Model of an ion on its first red and second blue sidebands: bounds on ⟨a†a⟩

A doublet (σz = ±1, σ₊ = σ₋† = |↑⟩⟨↓|) couples to an untruncated oscillator a. In units of a's quantum,
H = a†a + 2.5σz + 0.8(aσ₊ + a†σ₋) + 0.4(a†²σ₊ + a²σ₋).
Enclose ⟨a†a⟩ in the lowest of the states that H connects to |0,↓⟩ (no quanta).

Bounds are rounded outwards (lower ones down, upper ones up), and pivots are rounded down. Widths come from the printed numbers.

aσ₊ annihilates |0,↓⟩, and a†²σ₊ and a†σ₋ alternately generate |0,↓⟩, |2,↑⟩, |3,↓⟩, |5,↑⟩, |6,↓⟩, …. In this chain d(n) = ⟨n|H|n⟩ and β(n) = ⟨n−1|H|n⟩², counting sites from 0.
|3j,↓⟩: d(2j) = 3j − 2.5, β(2j) = 0.64(3j).
|3j+2,↑⟩: d(2j+1) = (3j+2) + 2.5 = 3j + 4.5, β(2j+1) = 0.16(3j+2)(3j+1).
Thus d = −2.5, 4.5, 0.5, 7.5, 3.5, 10.5, 6.5, 13.5, … and β = 0, 0.32, 1.92, 3.2, 3.84, 8.96, 5.76, 17.6, ….

The lowest state is a trial state for H + εa†a, whose lowest level therefore obeys E(ε) ≤ E(0) + ε⟨a†a⟩. So E(0) is needed from above, and E(±ε) from below. The state ψ = (100, −9, 5, −1) has Σψ² = 10107 and Σdψ² = −25000 + 364.5 + 12.5 + 7.5 = −24615.5, and the links subtract 2(900√0.32 + 45√1.92 + 5√3.2) ≥ 1160.8, so ⟨H⟩ ≤ (−24615.5 − 1160.8)/10107 ≤ −2.5503. Its own value of a†a, (162 + 75 + 5)/10107 ≈ 0.0239, is no bound.

For ε = 0.05, d(2j) = 3.15j − 2.5 and d(2j+1) = 3.15j + 4.6. For any weight q > 0, a link can lower the energy by at most qψ(n)² + (β/q)ψ(n−1)², by a completed square. So H ≥ diag R, with R(n) = d(n) − q(n) − β(n+1)/q(n+1) and q(0) = 0. The weights q(2j) = 0.64(3j) and q(2j+1) = 0.64(3j+2) give
R(2j) = 3.15j − 2.5 − 0.64(3j) − 0.25(3j+1) = 0.48j − 2.75,
R(2j+1) = 3.15j + 4.6 − 0.64(3j+2) − 1 = 1.23j + 2.32.
Beyond site 3, R(n) ≥ R(4) = −1.79 ≥ x = −2.5496, so there the pivots of H − x, eliminated inwards by p(n) = d(n) − x − β(n+1)/p(n+1), are at least q(n). From q(4) = 3.84, rounding down:
p(3): 10.2996 − 3.84/3.84 → 9.2996
p(2): 3.1996 − 3.2/9.2996 → 2.8554
p(1): 7.1496 − 1.92/2.8554 → 6.4771
p(0): 0.0496 − 0.32/6.4771 → 0.0001
All are positive, so E(0.05) ≥ −2.5496.

For ε = −0.05, d(2j) = 2.85j − 2.5 and d(2j+1) = 2.85j + 4.4. The same q gives R(2j) = 0.18j − 2.75 and R(2j+1) = 0.93j + 2.12. Beyond site 3, R(n) ≥ R(4) = −2.39 ≥ x = −2.5518, and from q(4) = 3.84:
p(3): 9.8018 − 3.84/3.84 → 8.8018
p(2): 2.9018 − 3.2/8.8018 → 2.5382
p(1): 6.9518 − 1.92/2.5382 → 6.1953
p(0): 0.0518 − 0.32/6.1953 → 0.0001
So E(−0.05) ≥ −2.5518.

Hence ⟨a†a⟩ ≥ (−2.5496 + 2.5503)/0.05 = 0.014 and ⟨a†a⟩ ≤ (−2.5503 + 2.5518)/0.05 = 0.03. With more digits in the energies, and ⟨a†a⟩ ≈ 0.0224 as the scale:
last site kept | ε | lower | upper | width/⟨a†a⟩
1 | ±0.1 | −0.06 | 1.75 | 81
1 | ±0.01 | −0.73 | 0.77 | 67
1 | ±0.001 | −7.5 | 7.5 | 670
3 | ±0.1 | 0.02 | 1.40 | 62
3 | ±0.01 | 0.015 | 0.030 | 0.67
3 | ±0.001 | −0.05 | 0.10 | 6.7
8 | ±0.1 | 0.02 | 0.50 | 21
8 | ±0.01 | 0.02221 | 0.02258 | 0.017
8 | ±0.001 | 0.022373 | 0.022412 | 0.0017

The curvature −E″(0) ≈ 0.036 adds about 0.036|ε| to the width at small ε, while errors in the energies are divided by |ε|. From the row with last site 8 and ε = ±0.001, 0.022373 ≤ ⟨a†a⟩ ≤ 0.022412.